Raising a lower bound for paired electrons, a few operators at a time: 10 electrons in 8 orbitals of serine with its O1–H8 bond stretched to 1.10 Å

Serine (C₃H₇NO₃, SMILES OCC(N)C(=O)O, with its heavy atoms numbered from the left), with its O1–H8 bond stretched from 0.96 to 1.10 Å. Bond lengths in Å: C2–H9 1.09. We keep 10 electrons in 8 localized RHF/6-31G orbitals, and freeze the other 46. Filled in the mean field: 1 = sp(O1), 2 = σ(C2–H9), 3 = σ(C2–H10), 4 = p(O1), 5 = σ(O1–H8). Empty: 6 = σ*(O1–H8), 7 = σ*(C2–H10), 8 = σ*(C2–H9).

We keep only the states in which every orbital is empty or holds a pair (seniority zero), so that each orbital is a pseudospin. Let b_p remove the pair from orbital p, and n_p = b_p†b_p. Operators on different orbitals commute, b_p b_p = 0 and b_p b_p† = 1 − n_p. Then H = Σ ε_p n_p + Σ_(p<q) [V_pq n_p n_q + K_pq (b_p†b_q + b_q†b_p)], where ε is the energy of a pair, V the repulsion of two pairs and K the exchange integral. It is defined by these rounded values, in millihartree, and any others are zero.
ε1 = −9501, ε2 = −6936, ε3 = −6897, ε4 = −9082, ε5 = −9060, ε6 = −6789, ε7 = −5293, ε8 = −5243
V12 = 1112, V13 = 1025, V14 = 2658, V15 = 2218, V16 = 1994, V17 = 1060, V18 = 1101, V23 = 1604, V24 = 1146, V25 = 988, V26 = 917, V27 = 1634, V28 = 2228, V34 = 1132, V35 = 1044, V36 = 962, V37 = 2219, V38 = 1617, V45 = 2356, V46 = 2088, V47 = 1153, V48 = 1146, V56 = 2296, V57 = 1058, V58 = 1005, V67 = 974, V68 = 932, V78 = 1651
K12 = 1, K13 = 1, K14 = 101, K15 = 38, K16 = 41, K17 = 3, K18 = 4, K23 = 18, K24 = 1, K25 = 2, K26 = 3, K27 = 21, K28 = 159, K34 = 2, K37 = 159, K38 = 21, K45 = 48, K46 = 22, K47 = 9, K48 = 1, K56 = 187, K57 = 1, K58 = 4, K67 = 1, K68 = 3, K78 = 21

E₀ is the lowest energy of this H for 5 pairs. Leaving out states can only raise the energy, so a lower bound for this H is not one for the whole active space. ⟨H⟩ is linear in the moments, the expectation values of normal-ordered products. As H is real, we can take the state to be real, so that a product and its adjoint have the same moment. Minimizing ⟨H⟩ over all values of the moments that meet a chosen set of necessary conditions is a semidefinite program, and gives a lower bound (the moment or sum-of-squares hierarchy, or bootstrap).

The conditions that we impose are:
- Products of occupations have the moments of some probability distribution over determinants with 5 pairs. Any other moment has the box bounds ±0.5.
- The square O†O has ⟨O†O⟩ ≥ 0 for every real combination O of the operators in a chosen basis, so that their moment matrix ⟨A†B⟩ is positive semidefinite. The basis can hold products of b, b† and n on up to two orbitals. The matrix has a block for each change in the number of pairs: b (with nb), b† (with nb†), b†b (with 1, n and nn), bb and b†b†. A moment enters the program when it first appears in H or in a condition, so a larger basis can bring new unknowns. So we test a candidate on the known part of its matrix, leaving out the operators whose products with it are new moments.

This H is small enough to diagonalize, so we do that first. To make a trial state, we take the main kets of the exact lowest state, and optimize and round their amplitudes. This trial state, which we don't normalize, gives an upper bound. Its kets list the orbitals that hold a pair.
ψ = 500|1 2 3 4 5⟩ − 56|1 2 3 4 6⟩ − 46|1 2 4 5 7⟩ − 46|1 3 4 5 8⟩ − 9|2 3 4 5 6⟩ − 6|1 2 3 5 6⟩ + 5|1 2 4 6 7⟩ + 5|1 3 4 6 8⟩ − 4|1 3 4 5 7⟩ − 4|1 2 4 5 8⟩ + 4|1 4 5 7 8⟩
Its energy is U ≈ −26244.648, and its correlation energy, counted from its first ket, is 52. The orbitals hold 2.00, 1.98, 1.98, 2.00, 1.98, 0.03, 0.02 and 0.02 electrons, each rounded separately. By the gap we mean U minus the lower bound, and by a gain or loss a rise or fall of the lower bound. We also use E₀ to judge our progress and decide when to stop.

We start with an empty basis. The bound is then −27065.

At each step we look for single operators or small groups that would rule out the current minimizer, and shortlist them, mainly by cheap estimates that use ψ. We try each candidate by solving again, and keep the one that raises the bound most per operator. Those that we show or work through are picked afterwards: the winner, and a sample that favours large gains and violations. Choices are made before rounding, and ties or very near ties are broken arbitrarily. Gains, losses and computed bounds follow from the rounded gaps, so a very small gain or loss shows as zero. Moments, matrix entries, weights and other diagnostics are each rounded from unrounded values, so they can disagree in the last digits, or show as zero when small. Numbers are computed in floating point unless they are called proved. Proved bounds are rounded outwards, and the windows between them come from the printed numbers, as do percentages. By the minimizer we mean the optimal moments, taken near their analytic centre if they aren't unique.

In tables, O combines the new operators, and perhaps some already in the basis, so that its square has a negative average at the minimizer.

Steps 1 to 3, showing only what we keep:
step | gap | add | O | ⟨O†O⟩ | in ψ | gain
1 | 820 | n5, b5†b6 | b5†b6 + 0.4 n5 | −0.24 | 0.082 | 165
2 | 655 | n2, b2†b8 | b2†b8 + 0.4 n2 | −0.24 | 0.094 | 145
3 | 510 | n3, b3†b7 | b3†b7 + 0.4 n3 | −0.24 | 0.094 | 144

The dual solution is a certificate: it writes ⟨H⟩ as the bound plus nonnegative terms, such as weighted squares. A term's slack is its value in ψ, so the slacks add up to the gap and show where the bound, or ψ, falls short. In a tight certificate, an operator's square can therefore have a large weight only if the operator nearly annihilates ψ. A certificate's split into squares isn't unique, so squares that we quote in different places can come from different splits.

Step 4. The gap is 366. We try 23 candidates, and show 13.
(a) The minimizer has ⟨b1†b4⟩ = −0.5 (0.00 in ψ; coefficient 202 in ⟨H⟩, counting every term with this moment), ⟨n1⟩ = 1, ⟨n4⟩ = 1 and ⟨n1n4⟩ = 1. For O = b4†b1 + 0.4 n4,
⟨O†O⟩ = [⟨n1⟩ − ⟨n1n4⟩] + 0.16⟨n4⟩ + 0.8⟨b1†b4⟩ = 0.00 + 0.16 − 0.40 = −0.24, against 0.16 in ψ.
Adding b4†b1 and n4 would bring in 9 new moments, and constrain ⟨b1†b4⟩, whose box-bound term has slack 101. They gain 92, though neither helps alone.
(b) The minimizer has ⟨b1†b5⟩ = −0.5 (0.00 in ψ; coefficient 76 in ⟨H⟩), ⟨b4†b5⟩ = −0.5 (0.00 in ψ; coefficient 96 in ⟨H⟩) and ⟨n5⟩ = 0.99. For O = b1† + b4† + b5†,
⟨O†O⟩ = [1 − ⟨n1⟩] + [1 − ⟨n4⟩] + [1 − ⟨n5⟩] + 2⟨b1†b4⟩ + 2⟨b1†b5⟩ + 2⟨b4†b5⟩ = 0.00 + 0.00 + 0.01 − 1.00 − 1.00 − 1.00 = −2.99, against 0.02 in ψ.
Adding b1†, b4† and b5† would constrain ⟨b1†b4⟩, ⟨b4†b5⟩ and ⟨b1†b5⟩, whose box-bound terms have slack 101 + 48 + 38 = 187. They gain 187.
(c) The minimizer has ⟨b2†b5⟩ = −0.5 (0.00 in ψ; coefficient 4 in ⟨H⟩), ⟨n2⟩ = 0.99 and ⟨n2n5⟩ = 0.99. For O = b5†b2 + 0.8 n5 − 0.6 n2,
⟨O†O⟩ = [⟨n2⟩ − ⟨n2n5⟩] + 0.64⟨n5⟩ + 0.36⟨n2⟩ + 1.6⟨b2†b5⟩ − 0.96⟨n2n5⟩ = 0.00 + 0.63 + 0.36 − 0.80 − 0.95 = −0.76, against 0.061 in ψ.
Adding b5†b2 would bring in the new moments ⟨n3b2†b5⟩, ⟨n5b2†b6⟩ and ⟨b2†b3†b5b7⟩, and constrain ⟨b2†b6⟩ and ⟨b2†b5⟩, whose box-bound terms have slack 3 + 2 = 5. It gains 2.
Gains from other candidates: b2†b1 → 1; b2†b5 → 2; b3†b4 → 2; b5†b1 → 30; b5†b4 → 37; b1 and b6 → 31; b1†, b2† and b4† → 103; b1† and n1b4† → 101; b4† and n4b1† → 101; n1b4† and n4b1† → 101.
We keep b1†, b4† and b5†. The new certificate has b5† in the square of b4† + 0.79 b1† + 0.05 b5†, with weight 894, and its cross terms with b5† supply all of the coefficient 96 of ⟨b4†b5⟩ in ⟨H⟩.

Step 5. The gap is 179.0. We try 30 candidates, and show 10.
Slack in each block or other part of the certificate, leaving out any that rounds to zero: box bounds 178, b† 1.
(a) The minimizer has ⟨b1†b6⟩ = −0.5 (−0.02 in ψ; coefficient 82 in ⟨H⟩), ⟨n1⟩ = 1 and ⟨n6⟩ = 0.01. For O = b1† + 0.4 b6†,
⟨O†O⟩ = [1 − ⟨n1⟩] + 0.16[1 − ⟨n6⟩] + 0.8⟨b1†b6⟩ = 0.00 + 0.16 − 0.40 = −0.24, against 0.14 in ψ.
Adding b6† would constrain ⟨b1†b6⟩ and ⟨b4†b6⟩, whose box-bound terms have slack 40 + 21 = 61. It gains 62.2.
(b) The minimizer has ⟨n1n6⟩ = 0.01. For O = b1†b6 + 0.4 n1,
⟨O†O⟩ = [⟨n6⟩ − ⟨n1n6⟩] + 0.16⟨n1⟩ + 0.8⟨b1†b6⟩ = 0.00 + 0.16 − 0.40 = −0.24, against 0.15 in ψ.
Adding n1 and b1†b6 would bring in 9 new moments, and constrain ⟨b1†b6⟩, whose box-bound term has slack 40. They gain 40.0, though neither helps alone.
(c) The minimizer has ⟨b1†b3⟩ = −0.5 (0.00 in ψ; coefficient 2 in ⟨H⟩) and ⟨n3⟩ = 0.99. For O = b1† + b3†,
⟨O†O⟩ = [1 − ⟨n1⟩] + [1 − ⟨n3⟩] + 2⟨b1†b3⟩ = 0.00 + 0.01 − 1.00 = −0.99, against 0.01 in ψ.
Adding b3† would bring in the new moment ⟨b3†b5⟩, and constrain ⟨b3†b4⟩ and ⟨b1†b3⟩, whose box-bound terms have slack 2 + 1 = 3. It gains 3.0. The new minimizer satisfies this square mainly by moving ⟨b1†b3⟩ from −0.5 to 0.00.
Gains from other candidates: b2†b3 → 17.6; b2†b5 → 2.0; b5†b8 → 3.3; b2, b7 and b8 → 38.3; b2† → 4.0; n1b7† → 3.0; n4b2† → 1.0.
We keep b6†. To see why b5† and b6† go together, note that b5†|1 2 3 4 6⟩ = b6†|1 2 3 4 5⟩. These kets have amplitudes −56 and 500 in ψ, so they cancel in b5† + 0.11 b6†. Its square averages to 0.00001 in ψ, against 0.012 for b5† alone. The new certificate has b6† in the square of b5† + 0.22 b1† + 0.12 b6† + 0.12 b4†, with weight 1581, and its cross terms with b6† supply all of the coefficient 82 of ⟨b1†b6⟩ in ⟨H⟩.

Step 6. The gap is 116.8. We try 30 candidates, and show 12.
Terms with most slack, taking at most one from each block: 42(0.5 + ⟨b7†b8⟩) has 21; 42(0.5 + ⟨b2†b7⟩) has 21; 42(0.5 + ⟨b3†b8⟩) has 21.
(a) The minimizer has ⟨b2†b4⟩ = −0.5 (0.00 in ψ; coefficient 2 in ⟨H⟩) and ⟨b2†b3⟩ = −0.5 (0.00 in ψ; coefficient 36 in ⟨H⟩). For A = b2†, B = b4†, C = b3† and D = b7†,
⟨A†A⟩ = 1 − ⟨n2⟩ = 0.01
⟨A†B⟩ = ⟨b2†b4⟩ = −0.5, ⟨B†B⟩ = 1 − ⟨n4⟩ = 0.00
⟨A†C⟩ = ⟨b2†b3⟩ = −0.5, ⟨B†C⟩ = ⟨b3†b4⟩ = −0.5, ⟨C†C⟩ = 1 − ⟨n3⟩ = 0.01
⟨A†D⟩ = ⟨b2†b7⟩ = −0.5, ⟨B†D⟩ = ⟨b4†b7⟩ = −0.5, ⟨C†D⟩ = ⟨b3†b7⟩ = −0.09, ⟨D†D⟩ = 1 − ⟨n7⟩ = 0.99
So O = A + B + 0.9C + 0.5D has ⟨O†O⟩ = −3.6, against 0.18 in ψ.
Adding b2†, b3† and b7† would bring in the new moments ⟨b3†b5⟩ and ⟨b3†b6⟩, and constrain ⟨b2†b7⟩, ⟨b2†b3⟩, ⟨b4†b7⟩, ⟨b1†b7⟩ and 8 more, whose box-bound terms have slack 21 + 18 + 9 + 3 + 12 = 63. They gain 58.7, and separately they gain 6.5, 3.0 and 13.2.
(b) The minimizer has ⟨b7†b8⟩ = −0.5 (0.00 in ψ; coefficient 42 in ⟨H⟩), ⟨b2†b7⟩ = −0.5 (−0.01 in ψ; coefficient 42 in ⟨H⟩), ⟨n2⟩ = 0.99, ⟨n7⟩ = 0.01, ⟨n8⟩ = 0.01 and ⟨b2†b8⟩ = −0.09. For O = b7 + 0.9 b8 + 0.4 b2,
⟨O†O⟩ = ⟨n7⟩ + 0.81⟨n8⟩ + 0.16⟨n2⟩ + 1.8⟨b7†b8⟩ + 0.8⟨b2†b7⟩ + 0.72⟨b2†b8⟩ = 0.01 + 0.01 + 0.16 − 0.90 − 0.40 − 0.06 = −1.18, against 0.10 in ψ.
Adding b2, b7 and b8 would constrain ⟨b7†b8⟩ and ⟨b2†b7⟩, whose box-bound terms have slack 21 + 21 = 42. They gain 38.3.
Gains from other candidates: b2†b3 → 17.6; b2†b7 → 17.4; b3†b2 → 17.6; b2† → 6.5; b2†, b7† and b8† → 52.7; b3† → 3.0; n1b2† → 1.0; n1b8† → 3.9; n4b2† → 1.0; n4b3† → 2.0.
We keep b2†, b3† and b7†. Note that b3†|1 2 4 5 7⟩ = b7†|1 2 3 4 5⟩. These kets have amplitudes −46 and 500 in ψ, so they cancel in b3† + 0.092 b7†. Its square averages to 0.000068 in ψ, against 0.0084 for b3† alone. The new certificate has b7† in the square of b3† + 0.13 b2† + 0.11 b7† + 0.06 b4† + …, with weight 1498, and its cross terms with b7† supply all of the coefficient 42 of ⟨b2†b7⟩ in ⟨H⟩.

Step 7. The gap is 58.1. We try 26 candidates, and show 9.
Slack by part: box bounds 54, b† 4.
Terms with most slack: 42(0.5 + ⟨b7†b8⟩) has 21; 42(0.5 + ⟨b3†b8⟩) has 21.
The off-diagonal moments that lower the minimizer's energy most, relative to ψ, are ⟨b7†b8⟩ = −0.5 (0.00 in ψ; coefficient 42 in ⟨H⟩), ⟨b3†b8⟩ = −0.5 (−0.01 in ψ; coefficient 42 in ⟨H⟩) and ⟨b1†b8⟩ = −0.5 (0.00 in ψ; coefficient 8 in ⟨H⟩).
add | O | ⟨O†O⟩ | in ψ | gain
1, b3†b8, b8†b7 | b3†b8 + b8†b7 + 0.7 | −0.90 | 0.49 | 39.3
b3†b8 | b3†b8 + 0.4 n3 | −0.24 | 0.15 | 17.4
b5†b8 | b5†b8 + 0.4 n5 | −0.23 | 0.16 | 3.3
b3, b7, b8 | b8 + 0.9 b7 + 0.4 b3 | −1.2 | 0.10 | 37.9
b6, b7, b8 | b6 + b7 + b8 | −3.0 | 0.03 | 24.0
b7, b8 | b7 + b8 | −1.0 | 0.02 | 20.6
b8† | b1† + b4† + 0.7 b8† | −0.91 | 0.49 | 37.6
n4b8† | b4† + 0.4 n4b8† | −0.24 | 0.16 | 1.0
n5b8† | b5† + 0.4 n5b8† | −0.23 | 0.17 | 4.5
We keep b8†. Note that b2†|1 3 4 5 8⟩ = b8†|1 2 3 4 5⟩. These kets have amplitudes −46 and 500 in ψ, so they cancel in b2† + 0.092 b8†. Its square averages to 0.000068 in ψ, against 0.0084 for b2† alone. The new certificate has b8† in the square of b2† + 0.13 b3† + 0.1 b8† + 0.03 b7† + …, with weight 1623, and its cross terms with b8† supply all of the coefficient 42 of ⟨b3†b8⟩ in ⟨H⟩.

Step 8. The gap is 20.49. We try 29 candidates, and show 9.
Slack by part: box bounds 18.1, determinants 0.1, b† 2.3.
Terms with most slack: 33(0.5 + ⟨b7†b8⟩) has 17.
(a) The minimizer has ⟨b7†b8⟩ = −0.5 (0.00 in ψ; coefficient 42 in ⟨H⟩), ⟨n8⟩ = 0.01 and ⟨n7n8⟩ = 0. For O = n8b7† + 0.4 b8†,
⟨O†O⟩ = [⟨n8⟩ − ⟨n7n8⟩] + 0.16[1 − ⟨n8⟩] + 0.8⟨b7†b8⟩ = 0.01 + 0.16 − 0.40 = −0.23, against 0.17 in ψ.
Adding n8b7† would bring in 6 new moments, and constrain ⟨b7†b8⟩, whose box-bound term has slack 16.6. It gains 13.98.
(b) The minimizer has ⟨b6†b8⟩ = −0.5 (0.00 in ψ; coefficient 6 in ⟨H⟩), ⟨b6†b7⟩ = −0.49 (0.00 in ψ; coefficient 2 in ⟨H⟩), ⟨n6⟩ = 0.01 and ⟨n7⟩ = 0.01. For O = b6 + b7 + b8,
⟨O†O⟩ = ⟨n6⟩ + ⟨n7⟩ + ⟨n8⟩ + 2⟨b6†b7⟩ + 2⟨b6†b8⟩ + 2⟨b7†b8⟩ = 0.01 + 0.01 + 0.01 − 0.98 − 1.00 − 1.00 = −2.95, against 0.03 in ψ.
Adding b6, b7 and b8 would constrain ⟨b7†b8⟩ and ⟨b6†b8⟩, whose box-bound terms have slack 16.6 + 1.5 = 18.1. They gain 19.83.
(c) For O = n7 + b7†b8,
⟨O†O⟩ = ⟨n7⟩ + [⟨n8⟩ − ⟨n7n8⟩] + 2⟨b7†b8⟩ = 0.01 + 0.01 − 1.00 = −0.98, against 0.02 in ψ.
Adding n7 and b7†b8 would bring in 7 new moments, and constrain ⟨b7†b8⟩, whose box-bound term has slack 16.6. They gain 16.96, though neither helps alone.
Gains from other candidates: b8†b7 and n8 → 16.96; b7 and b8 → 16.96; n6b7† → 0.53; n6b8† → 1.70; n7b8† → 13.94; n7b8† and n8b7† → 16.96.
We keep n8b7†. The new certificate has n8b7† in the square of n8b7† + 0.1 b8†, with weight 170, and its cross terms with n8b7† supply 34 of the coefficient 42 of ⟨b7†b8⟩ in ⟨H⟩.

Step 9. The gap is 6.51. We try 31 candidates, and show 10.
Slack by part: box bounds 2.9, determinants 0.1, b† 3.5.
(a) The minimizer has ⟨b7†b8⟩ = −0.10 (0.00 in ψ; coefficient 42 in ⟨H⟩), ⟨n7⟩ = 0.01, ⟨n8⟩ = 0.01 and ⟨n7n8⟩ = 0. For O = n7b8† + n8b7†,
⟨O†O⟩ = [⟨n7⟩ − ⟨n7n8⟩] + [⟨n8⟩ − ⟨n7n8⟩] + 2⟨b7†b8⟩ = 0.010 + 0.010 − 0.200 = −0.180, against 0.020 in ψ.
Adding n7b8† would bring in 6 new moments. It gains 2.98.
(b) The minimizer has ⟨b6†b8⟩ = −0.5 (0.00 in ψ; coefficient 6 in ⟨H⟩) and ⟨n6n8⟩ = 0.01. For O = n8b6† + 0.4 b8†,
⟨O†O⟩ = [⟨n8⟩ − ⟨n6n8⟩] + 0.16[1 − ⟨n8⟩] + 0.8⟨b6†b8⟩ = 0.00 + 0.16 − 0.40 = −0.24, against 0.17 in ψ.
Adding n8b6† would bring in 5 new moments, and constrain ⟨b6†b8⟩, whose box-bound term has slack 2.2. It gains 1.76.
(c) The minimizer has ⟨n2n5⟩ = 0.9846 (0.979 in ψ), ⟨n5b2†b8⟩ = −0.098 (−0.090 in ψ; coefficient 0 in ⟨H⟩) and ⟨n5⟩ = 0.9877. For O = n5b2† + 0.1 b8†,
⟨O†O⟩ = [⟨n5⟩ − ⟨n2n5⟩] + 0.01[1 − ⟨n8⟩] + 0.2⟨n5b2†b8⟩ = 0.0031 + 0.0099 − 0.0196 = −0.0066, against 0.00025 in ψ.
Adding n5b2† would bring in 6 new moments. It gains 0.01.
Gains from other candidates: n6 and b6†b8 → 2.14; b6 and b8 → 2.14; n2b5† → 0.01; n6b7† → 0.58; n6b7† and n7b6† → 1.03; n7b6† → 0.98; n6b8† and n8b6† → 2.14.
We keep n7b8†.

Step 10. The gap is 3.53. We try 30 candidates, and show 9.
Slack by part: box bounds 2.90, determinants 0.11, b† 0.52.
(a) The minimizer has ⟨b6†b8⟩ = −0.5 (0.00 in ψ; coefficient 6 in ⟨H⟩), ⟨n8⟩ = 0.01 and ⟨n6n8⟩ = 0.01. For O = n8b6† + 0.4 b8†,
⟨O†O⟩ = [⟨n8⟩ − ⟨n6n8⟩] + 0.16[1 − ⟨n8⟩] + 0.8⟨b6†b8⟩ = 0.00 + 0.16 − 0.40 = −0.24, against 0.17 in ψ.
Adding n8b6† would bring in 5 new moments, and constrain ⟨b6†b8⟩, whose box-bound term has slack 2.21. It gains 1.80.
(b) The minimizer has ⟨b6†b7⟩ = −0.5 (0.00 in ψ; coefficient 2 in ⟨H⟩), ⟨n6⟩ = 0.01 and ⟨n6n7⟩ = 0.01. For O = n6b7† + 0.4 b6†,
⟨O†O⟩ = [⟨n6⟩ − ⟨n6n7⟩] + 0.16[1 − ⟨n6⟩] + 0.8⟨b6†b7⟩ = 0.00 + 0.16 − 0.40 = −0.24, against 0.17 in ψ.
Adding n6b7† would bring in 6 new moments, and constrain ⟨b6†b7⟩, whose box-bound term has slack 0.69. It gains 0.57.
(c) The minimizer has ⟨n7⟩ = 0.01. For O = n7b6† + 0.4 b7†,
⟨O†O⟩ = [⟨n7⟩ − ⟨n6n7⟩] + 0.16[1 − ⟨n7⟩] + 0.8⟨b6†b7⟩ = 0.00 + 0.16 − 0.40 = −0.24, against 0.17 in ψ.
Adding n7b6† would bring in 5 new moments, and constrain ⟨b6†b7⟩, whose box-bound term has slack 0.69. It gains 0.57.
Gains from other candidates: n6 and b6†b8 → 2.17; b7†b6, n7 and b7†b8 → 2.46; b6, b7 and b8 → 2.87; b6 and b8 → 2.16; n6b7† and n7b6† → 0.68; n6b8† → 1.80.
We keep n8b6†.

Step 11. The gap is 1.728. We try 30 candidates, and show 7.
Slack by part: box bounds 0.70, determinants 0.10, b† 0.93.
(a) The minimizer has ⟨b6†b7⟩ = −0.5 (0.00 in ψ; coefficient 2 in ⟨H⟩), ⟨n6⟩ = 0.01 and ⟨n7⟩ = 0.01. For O = b6 + b7,
⟨O†O⟩ = ⟨n6⟩ + ⟨n7⟩ + 2⟨b6†b7⟩ = 0.01 + 0.01 − 1.00 = −0.98, against 0.02 in ψ.
Adding b6 and b7 would constrain ⟨b6†b7⟩, whose box-bound term has slack 0.69. They gain 0.679.
(b) The minimizer has ⟨n6n7⟩ = 0.01. For O = n7b6† + 0.4 b7†,
⟨O†O⟩ = [⟨n7⟩ − ⟨n6n7⟩] + 0.16[1 − ⟨n7⟩] + 0.8⟨b6†b7⟩ = 0.00 + 0.16 − 0.40 = −0.24, against 0.17 in ψ.
Adding n7b6† would bring in 5 new moments, and constrain ⟨b6†b7⟩, whose box-bound term has slack 0.69. It gains 0.586.
Gains from other candidates: the constant, n6 and b6†b7 → 0.690; n6 and b6†b7 → 0.690; b7†b6 and n7 → 0.685; n6b7† → 0.558; n6b7† and n7b6† → 0.694.
We keep n7b6†.

Step 12. The gap is 1.142. We try 29 candidates, and show 9.
Slack by part: determinants 0.08, b† 1.06.
Terms with most slack: the square of b1† + 0.86 b2† + 0.86 b4† + 0.84 b3† + … with weight 72 has 0.61.
(a) The minimizer has ⟨b6†b8⟩ = −0.09 (0.00 in ψ; coefficient 6 in ⟨H⟩), ⟨n6⟩ = 0.01, ⟨n8⟩ = 0.01 and ⟨n6n8⟩ = 0. For O = n6b8† + n8b6†,
⟨O†O⟩ = [⟨n6⟩ − ⟨n6n8⟩] + [⟨n8⟩ − ⟨n6n8⟩] + 2⟨b6†b8⟩ = 0.010 + 0.010 − 0.180 = −0.160, against 0.021 in ψ.
Adding n6b8† would bring in 6 new moments. It gains 0.363.
(b) The minimizer has ⟨n7b3†b6⟩ = 0.008 (0.000 in ψ; coefficient 0 in ⟨H⟩). For A = b3†b7, B = b6†b7 and C = b5†b6,
⟨A†A⟩ = ⟨n7⟩ − ⟨n3n7⟩ = 0.0088
⟨A†B⟩ = ⟨n7b3†b6⟩ = 0.0084, ⟨B†B⟩ = ⟨n7⟩ − ⟨n6n7⟩ = 0.008
⟨A†C⟩ = ⟨b3†b6†b5b7⟩ = 0.0103, ⟨B†C⟩ = 0, ⟨C†C⟩ = ⟨n6⟩ − ⟨n5n6⟩ = 0.012
So O = A − 0.7B − 0.6C has ⟨O†O⟩ = −0.0071, against 0.0048 in ψ.
Adding b6†b7 would bring in 4 new moments. It gains 0.086.
Gains from other candidates: b6†b8 → 0.282; n8b2 and n8b6 → 0.384; n2b6† → 0.385; n3b6† → 0.107; n8b3† → 0.009; n6b7† → 0.108; b2b8 and b6b8 → 0.384.
We keep n2b6†. Note that n2b6†|1 2 3 4 5⟩ = b6†|1 2 3 4 5⟩. So this ket of ψ is annihilated by n2b6† − b6†. Its square averages to 0.008 in ψ, against 1.0 for n2b6† alone. The new certificate has n2b6† in the square of n8b6† − 0.95 b6† + 0.95 n2b6† − 0.04 b2† + …, with weight 632.

Step 13. The gap is 0.757. We try 30 candidates, and show 6.
Slack by part: determinants 0.01, b† 0.75.
Terms with most slack: the square of b2† + 0.93 b3† + 0.54 b4† + 0.53 n8b7† + … with weight 55 has 0.36.
add | O | ⟨O†O⟩ | in ψ | gain
b6†b5 | n2 − n5 + 0.1 b6†b5 | −0.0082 | 0.0086 | 0.007
b6†b7 | b5†b6 + b6†b7 + 0.2 n2 | −0.020 | 0.017 | 0.107
b6†b7, n2n6 | b6†b7 + n2n6 | −0.17 | 0.021 | 0.108
b6, n3b5, n7b3 | b6 − n7b3 + 0.1 n3b5 | −0.016 | 0.0008 | 0.113
n3b6† | n7b6† − 0.7 b3† − 0.6 b6† + 0.6 n3b6† | −0.0062 | 0.0055 | 0.115
n6b7† | n6b7† + n7b6† | −0.16 | 0.021 | 0.113
We keep n3b6†. Note that n3b6†|1 2 3 4 5⟩ = b6†|1 2 3 4 5⟩. So this ket of ψ is annihilated by n3b6† − b6†. Its square averages to 0.008 in ψ, against 1.0 for n3b6† alone. The new certificate has n3b6† in the square of b6† − 0.52 n3b6† − 0.52 n7b6† − 0.48 n2b6† + …, with weight 2969.

Step 14. The gap is 0.642. We try 31 candidates, and show 10.
(a) The minimizer has ⟨b7†b8⟩ = −0.009 (0.001 in ψ; coefficient 42 in ⟨H⟩). For A = n7, B = b7†b8 and C = b7†b3,
⟨A†A⟩ = ⟨n7⟩ = 0.009
⟨A†B⟩ = ⟨b7†b8⟩ = −0.0087, ⟨B†B⟩ = ⟨n8⟩ − ⟨n7n8⟩ = 0.009
⟨A†C⟩ = ⟨b3†b7⟩ = −0.092, ⟨B†C⟩ = ⟨b3†b8⟩ − ⟨n7b3†b8⟩ = −0.011, ⟨C†C⟩ = ⟨n3⟩ − ⟨n3n7⟩ = 0.99
So O = A + 0.7B + 0.1C has ⟨O†O⟩ = −0.0088, against 0.0051 in ψ.
Adding b7†b3, n7 and b7†b8 would bring in 6 new moments. They gain 0.303, and separately they gain 0.000, 0.000 and 0.000.
(b) The minimizer has ⟨b7†b8⟩ = −0.0087 (0.001 in ψ; coefficient 42 in ⟨H⟩), ⟨n2⟩ = 0.99, ⟨n7⟩ = 0.009, ⟨n8⟩ = 0.009, ⟨b2†b7⟩ = −0.010 and ⟨b2†b8⟩ = −0.092. For O = b8 + 0.7 b7 + 0.1 b2,
⟨O†O⟩ = ⟨n8⟩ + 0.49⟨n7⟩ + 0.01⟨n2⟩ + 1.4⟨b7†b8⟩ + 0.2⟨b2†b8⟩ + 0.14⟨b2†b7⟩ = 0.0090 + 0.0044 + 0.0099 − 0.0122 − 0.0184 − 0.0014 = −0.0087, against 0.0052 in ψ.
Adding b2, b7 and b8 gains 0.294.
(c) The minimizer has ⟨n3n5⟩ = 0.9857 (0.979 in ψ), ⟨n3⟩ = 0.9913, ⟨n3n6⟩ = 0.01 and ⟨n3b5†b6⟩ = −0.111. For O = n3b5† + 0.1 n3b6†,
⟨O†O⟩ = [⟨n3⟩ − ⟨n3n5⟩] + 0.01[⟨n3⟩ − ⟨n3n6⟩] + 0.2⟨n3b5†b6⟩ = 0.0056 + 0.0098 − 0.0222 = −0.0068, against 0.00014 in ψ.
Adding n3b5† would bring in 10 new moments. It gains 0.009.
Gains from other candidates: b7†b3 → 0.000; b3, b7 and b8 → 0.294; n5b2† → 0.006; n3b4† → 0.001; n5b3† → 0.008; n3b8† → 0.101; b3b7 and b7b8 → 0.077.
We keep n3b8†.

Step 15. The gap is 0.541. We try 29 candidates, and show 10.
Slack by part: determinants 0.04, b† 0.50.
(a) The minimizer has ⟨b7†b8⟩ = −0.009 (0.001 in ψ; coefficient 42 in ⟨H⟩). For A = b3†b8 and B = b3†b7,
⟨A†A⟩ = ⟨n8⟩ − ⟨n3n8⟩ = 0
⟨A†B⟩ = ⟨b7†b8⟩ − ⟨n3b7†b8⟩ = −0.0086, ⟨B†B⟩ = ⟨n7⟩ − ⟨n3n7⟩ = 0.009
So O = A + 0.6B has ⟨O†O⟩ = −0.0071, against 0.0040 in ψ.
Adding b3†b8 would bring in 4 new moments. It gains 0.219.
(b) The minimizer has ⟨b6†b7⟩ = −0.004 (0.000 in ψ; coefficient 2 in ⟨H⟩). For A = b3†b7, B = b3†b6 and C = n3,
⟨A†A⟩ = ⟨n7⟩ − ⟨n3n7⟩ = 0.00870
⟨A†B⟩ = ⟨b6†b7⟩ − ⟨n3b6†b7⟩ = −0.0028, ⟨B†B⟩ = ⟨n6⟩ − ⟨n3n6⟩ = 0.007
⟨A†C⟩ = ⟨b3†b7⟩ = −0.0918, ⟨B†C⟩ = ⟨b3†b6⟩ = 0.000, ⟨C†C⟩ = ⟨n3⟩ = 0.991
So O = A + 0.3B + 0.1C has ⟨O†O⟩ = −0.00080, against 0.000080 in ψ.
Adding b3†b6 would bring in the new moments ⟨b2†b6†b3b8⟩, ⟨n5b3†b6⟩ and ⟨n6b3†b5⟩. It gains 0.000.
(c) The minimizer has ⟨n3n5⟩ = 0.9855 (0.979 in ψ), ⟨n3⟩ = 0.9913, ⟨n3n6⟩ = 0.01 and ⟨n3b5†b6⟩ = −0.111. For O = n3b5† + 0.1 n3b6†,
⟨O†O⟩ = [⟨n3⟩ − ⟨n3n5⟩] + 0.01[⟨n3⟩ − ⟨n3n6⟩] + 0.2⟨n3b5†b6⟩ = 0.0058 + 0.0098 − 0.0222 = −0.0066, against 0.00014 in ψ.
Adding n3b5† would bring in 9 new moments. It gains 0.010. The new minimizer satisfies this square mainly by moving ⟨n3n5⟩ from 0.9855 to 0.9789.
Gains from other candidates: b2, b7 and b8 → 0.200; n2b7† → 0.067; n2b8† → 0.002; n5b3† → 0.009; n3b7† → 0.189; n8b5† → 0.008; b3†b7†, b3†b8† and b7†b8† → 0.273.
We keep b3†b8.

Step 16. The gap is 0.322. We try 30 candidates, and show 10.
Slack by part: determinants 0.056, b†b 0.001, b† 0.265.
Off the diagonal, the energy is lowered most by ⟨b5†b6⟩ = −0.1113 (−0.1105 in ψ; coefficient 374 in ⟨H⟩), ⟨b2†b7⟩ = −0.0111 (−0.0078 in ψ; coefficient 42 in ⟨H⟩) and ⟨b4†b7⟩ = −0.007 (0.000 in ψ; coefficient 18 in ⟨H⟩).
add | O | ⟨O†O⟩ | in ψ | gain
b6†b5 | n2 − n5 + 0.1 b6†b5 | −0.0082 | 0.0086 | 0.018
b6†b5, n6 | n2 − n5 + n6 + 0.2 b6†b5 | −0.024 | 0.0094 | 0.024
b6†b7 | b6†b7 − 0.2 n2 + 0.2 n3 | −0.00054 | 0.0090 | 0.002
b5, n2b6, n3b6 | n2b6 + n3b6 + 0.2 b5 | −0.040 | 0.0025 | 0.027
n3b1† | n3b1† + 0.02 b6† | −0.00032 | 0.000011 | 0.007
n2b5† | n2b5† + 0.1 n2b6† | −0.0083 | 0.00014 | 0.015
n5b2† | n5b2† + 0.1 b8† | −0.0082 | 0.00025 | 0.014
n5b3† | n5b3† + 0.1 b7† | −0.0078 | 0.00025 | 0.016
n7b3† | b3† − n7b3† + 0.01 n3b8† | −0.00012 | 0.000005 | 0.054
b3†b7†, b7†b8† | b3†b7† + 0.01 b7†b8† | −0.00012 | 0.000005 | 0.054
We keep n7b3†.

Step 17. The gap is 0.268. We try 29 candidates, and show 7.
Terms with most slack: the square of b4† + 0.9 b2† + 0.55 b1† + 0.53 b3† + … with weight 632 has 0.11.
add | O | ⟨O†O⟩ | in ψ | gain
b6†b5 | n3 − n5 + 0.1 b6†b5 | −0.0061 | 0.0086 | 0.015
b7†b6 | b3†b7 + 0.1 b7†b6 + 0.09 n3 | −0.000043 | 0.00014 | 0.003
n8b2† | b2† − n8b2† − 0.1 b3† | −0.00012 | 0.000004 | 0.035
n3b4† | n3b4† + 0.5 b4† + 0.02 n3b6† | −0.00028 | 0.000007 | 0.002
n3b5† | n3b5† + 0.1 n3b6† | −0.0072 | 0.00014 | 0.009
n5b3† | n5b3† + 0.6 n7b3† + 0.1 b7† | −0.014 | 0.0023 | 0.009
n7b5† | b5† − 0.6 n7b5† + 0.1 b6† | −0.0061 | 0.00017 | 0.009
We keep n8b2†.

Steps 18 to 20, showing only what we keep:
step | gap | add | O | ⟨O†O⟩ | in ψ | gain
18 | 0.233 | b6†b5 | n3 − n5 + 0.1 b6†b5 | −0.0072 | 0.0086 | 0.015
19 | 0.218 | n3b1† | n3b1† + 0.02 n3b6† | −0.00032 | 0.000007 | 0.010
20 | 0.208 | b2b7, b3b7, b3b8 | b3b7 − 0.7 b2b7 + 0.7 b3b8 | −0.0022 | 0.00006 | 0.050

With 29 operators added, the bound is −26244.806 and the gap is 0.158. We stop here, because little is left to gain in this way.

Gains from completing one block: b†b → 0.072; b → 0.072; b† → 0.069; bb → 0.041; b†b† → 0.020.
Putting every allowed operator into the basis would leave a gap of 0.086.

To see which of the first 18 choices still matter, we take each out of the final basis in turn:
operators | gain when added | loss if removed now
n5, b5†b6 | 165 | 0.013
n2, b2†b8 | 145 | 0.064
n3, b3†b7 | 144 | 0.270
b1†, b4†, b5† | 187 | 277.0
b6† | 62.2 | 62.7
b2†, b3†, b7† | 58.7 | 63.1
b8† | 37.6 | 11.99
n8b7† | 13.98 | 0.009
n7b8† | 2.98 | 0.007
n8b6† | 1.80 | 2.215
n7b6† | 0.586 | 0.740
n2b6† | 0.385 | 0.404
n3b6† | 0.115 | 0.164
n3b8† | 0.101 | 0.006
b3†b8 | 0.219 | 0.195
n7b3† | 0.054 | 0.097
n8b2† | 0.035 | 0.009
b6†b5 | 0.015 | 0.013

The sum-of-squares certificate for the conditions that we chose, rounded to rational numbers and verified in exact arithmetic, proves E₀ ≥ −26244.807. These are some of its main squares:
weight | operator | slack
4497 | b6† − 0.51 n8b6† − 0.51 n2b6† − 0.48 n3b6† + … | 0.004
3410 | n7b3† − 0.6 b3† − 0.06 n3b8† − 0.06 n7b8† + … | 0.005
2724 | n8b2† − 0.56 b2† + 0.11 b8† − 0.07 n3b8† + … | 0.008
2211 | n3b1† − 0.48 b1† + … | 0.006
1637 | b5† + 0.06 n8b6† + 0.06 n2b6† + 0.06 n7b6† + … | 0.016
1394 | b1† + 0.07 b4† + … | 0.017

With the trial state, we have proved −26244.807 ≤ E₀ ≤ −26244.648, a window of 0.159, or 0.31% of ψ's correlation energy. Our earlier diagonalization gave E₀ ≈ −26244.734, so the lower bound is off by 0.073 and the upper by 0.086.